Choosing moments to bound the energy of a seven-site cluster with 14 bonds in the Hubbard model

The seven sites have one orbital each, and the 14 bonds are 1–2–…–7, 1–6, 1–7, 2–4, 2–6, 2–7, 3–7, 4–6 and 5–7. The Hamiltonian is H = −t Σ hᵢⱼ + U Σ nᵢ↑nᵢ↓, where hᵢⱼ = Σσ (c†ᵢσ cⱼσ + h.c.) hops along a bond. Here t = −1 and U = 2, so energies are in units of |t|.

E₀ is the lowest energy of this finite lattice model with nine electrons. Which of 10 families of constraints raise a lower bound on it most cheaply?

Bounds are rounded outwards (lower ones down, upper ones up), and in the table of candidates, shares between 1.5% and 2% are rounded down. Unless stated otherwise, gaps and percentages come from the printed numbers.

The one-electron levels are −2.241, −1.618, −1.451, −0.201, 0.618, 0.735 and 4.159, so nine free electrons leave an open shell, with one in the orbital at 0.618, at a total of −10.40. With the interaction, the best determinant found gives E₀ ≤ −4.76744, and a Lanczos vector of spin 1/2 over 735 determinants gives E₀ ≤ −5.00284. Their difference, 0.23540, serves as the correlation energy.

A ground state chosen with total Sᶻ = ½ makes the matrix ⟨A†B⟩ positive semidefinite for A, B in any list of operators, and has ⟨A†(Σnᵢ − 9)⟩ = ⟨A†(Sᶻ − ½)⟩ = 0, so the least ⟨H⟩ under these conditions is a lower bound. The first list has 1, cᵢσ, nᵢ, nᵢ↑nᵢ↓, cᵢ↑cᵢ↓, the spins Sᵢ and their adjoints. Averaging over the symmetry (2↔6, 3↔5) leaves 178 unknown moments, and the bound is −6.40432. No state has the optimal moments found. They make site 1 empty, single and double with probabilities p₀ = 0.000, p₁ = 0.963 and p₂ = 0.037, for which Cauchy–Schwarz limits √(⟨h₁₂⟩² + ⟨h₁₆⟩² + ⟨h₁₇⟩²) to √(8p₁)(√p₀ + √p₂) = 0.53, yet they have √(0.816² + 0.816² + 1.185²) = 1.65.

At site 1 the equations of motion are
  [c₁↑, H] = c₂↑ + c₆↑ + c₇↑ + 2n₁↓c₁↑,
  [n₁↓c₁↑, H] = 2n₁↓c₁↑ + (n₁↓c₂↑ − S⁻₁c₂↓ + c†₂↓c₁↑c₁↓) + (n₁↓c₆↑ − S⁻₁c₆↓ + c†₆↓c₁↑c₁↓) + (n₁↓c₇↑ − S⁻₁c₇↓ + c†₇↓c₁↑c₁↓).
They suggest some of these 10 candidates, each taken together with adjoints, spin-rotated images and i ↔ j:
- Hubbard operators: nᵢ↓cᵢ↑ on the 7 sites
- bond hops: c†ᵢσ cⱼσ′ on the 14 bonds
- spin-dressed electrons: Sᶻᵢcⱼ↑ + S⁻ᵢcⱼ↓ on the 14 bonds
- pair-dressed holes: c†ⱼ↓cᵢ↑cᵢ↓ on the 14 bonds
- spin-3/2 operators: S⁺ᵢcⱼ↓ on the 14 bonds
- electron triples: cᵢ↑cᵢ↓cⱼ↑ on the 14 bonds
- distant charge dressings: nᵢcₖ↑ on the 7 pairs i, k two bonds apart
- distant pairs: cᵢσ cₖσ′ on the 7 pairs i, k two bonds apart
- two-site density matrices: ρ ⪰ 0 on the 14 bonds
- three-site density matrices: ρ ⪰ 0 on the 27 connected triples

Each round tries every candidate left. The table gives the share of the remaining gap that it closes, and in brackets the moments that it adds. Of those that close at least 2% and a third of the round's largest share, the best per added moment is kept. A row ends when its family is kept, and too large means over 3500 moments. We stop after six rounds. Figures for sets whose bounds aren't printed use unrounded values.

candidate | round 1 | round 2 | round 3 | round 4 | round 5 | round 6
Hubbard operators | 67% (74)
bond hops | 56% (653) | 18% (623) | 21% (469)
spin-dressed electrons | 0% (562) | 63% (631)
pair-dressed holes | 39% (463) | 16% (575) | 21% (929) | 25% (834) | 27% (1046)
spin-3/2 operators | 0% (858) | 9% (934) | 29% (857) | 18% (814) | 19% (1000) | too large
electron triples | 0% (521) | 0% (489) | 1% (439) | 10% (362) | 9% (362) | 11% (122)
distant charge dressings | 2% (183) | 21% (223) | 10% (517) | 14% (465)
distant pairs | 2% (123) | 0% (105) | 5% (105) | 1.5% (38) | 1.7% (34) | 4% (18)
two-site density matrices | 24% (46) | 7% (0) | 3% (0) | 1.5% (0) | 1% (0) | 0.3% (0)
three-site density matrices | 55% (2369) | 38% (2295) | 30% (1882) | 25% (1672) | 27% (1554) | too large

round | added | moments | largest block | seconds for the kept set | E₀ ≥ | gap/correlation energy
1 | Hubbard operators | 252 | 14 | 0.08 | −5.46762 | 197%
2 | spin-dressed electrons | 883 | 25 | 0.9 | −5.17711 | 74%
3 | bond hops | 1352 | 44 | 2.4 | −5.14007 | 58%
4 | distant charge dressings | 1817 | 44 | 4.6 | −5.12089 | 50%
5 | pair-dressed holes | 2863 | 49 | 14 | −5.08870 | 36%
6 | distant pairs | 2881 | 49 | 13 | −5.08536 | 35%

The spin-dressed electrons work together with the Hubbard operators: they raise the bound by under 0.001 in round 1, but by 0.29051 in round 2. Once the Hubbard operators are in, the gain from bond hops falls from 0.789 to 0.083. Leaving one family out of the final set multiplies its gap by 2.7 (Hubbard operators), 2.7 (spin-dressed electrons), 1.20 (bond hops), 1.21 (distant charge dressings), 1.41 (pair-dressed holes) and 1.04 (distant pairs).

Here are some uncertified moments of the optima found, beside the symmetry-averaged trial state's. Spin correlations are left out where the energy needn't fix them yet.

moment | round 1 | round 2 | round 6 | trial state
⟨n₁⟩ | 1.251 | 1.206 | 1.207 | 1.153
⟨n₂⟩ | 1.374 | 1.388 | 1.399 | 1.431
⟨n₃⟩ | 1.207 | 1.200 | 1.204 | 1.225
⟨n₄⟩ | 1.197 | 1.174 | 1.159 | 1.103
⟨n₇⟩ | 1.389 | 1.446 | 1.429 | 1.431
⟨n₁↑n₁↓⟩ | 0.298 | 0.285 | 0.293 | 0.279
⟨n₂↑n₂↓⟩ | 0.416 | 0.444 | 0.457 | 0.488
⟨n₃↑n₃↓⟩ | 0.239 | 0.260 | 0.266 | 0.286
⟨n₄↑n₄↓⟩ | 0.243 | 0.258 | 0.254 | 0.237
⟨n₇↑n₇↓⟩ | 0.424 | 0.490 | 0.477 | 0.484
⟨h₁₂⟩ | −0.742 | −0.749 | −0.751 | −0.782
⟨h₁₇⟩ | −0.974 | −1.014 | −1.028 | −1.121
⟨h₂₃⟩ | −0.953 | −0.938 | −0.909 | −0.815
⟨h₂₄⟩ | −0.553 | −0.468 | −0.472 | −0.409
⟨h₂₆⟩ | −0.517 | −0.526 | −0.545 | −0.613
⟨S₁·S₂⟩ | – | −0.084 | −0.064 | −0.064
⟨S₁·S₇⟩ | – | −0.145 | −0.147 | −0.165
⟨S₂·S₃⟩ | – | −0.118 | −0.097 | −0.051
⟨S₂·S₄⟩ | – | −0.055 | −0.038 | −0.028

The mean occupations per one-electron orbital, each rounded on its own, are:

level | round 1 | round 2 | round 6 | trial state
−2.241 | 1.998 | 1.987 | 1.984 | 1.978
−1.618 | 1.994 | 1.991 | 1.989 | 1.992
−1.451 | 1.984 | 1.976 | 1.974 | 1.972
−0.201 | 1.705 | 1.858 | 1.834 | 1.900
0.618 | 0.755 | 0.770 | 0.818 | 1.003
0.735 | 0.557 | 0.397 | 0.381 | 0.135
4.159 | 0.007 | 0.021 | 0.021 | 0.020

With the multipliers checked in interval arithmetic, the families kept give −5.08536 ≤ E₀ ≤ −5.00284. For other values of U, here is the bracket with the first list and Hubbard operators, and the share of it that one more family closes. Families that would need 1800 moments or more in the original model are left out.

U | −8 | −2 | 1 | 4 | 8 | 16
E₀ ≤ | −37.601 | −16.472 | −7.622 | −0.130 | 8.840 | 25.681
E₀ ≥ | −39.198 | −16.994 | −7.798 | −1.027 | 7.530 | 24.116
bond hops | 3% | 19% | 27% | 13% | 10% | 7%
spin-dressed electrons | 10% | 20% | 64% | 62% | 62% | 59%
pair-dressed holes | 21% | 26% | 27% | 11% | 9% | 7%
spin-3/2 operators | 3% | 3% | 17% | 5% | 4% | 3%
electron triples | 0% | 0% | 0% | 0% | 0% | 0%
distant charge dressings | 27% | 34% | 25% | 19% | 17% | 15%
distant pairs | 0% | 0% | 0% | 0% | 0% | 0%
two-site density matrices | 5% | 6% | 9% | 9% | 10% | 9%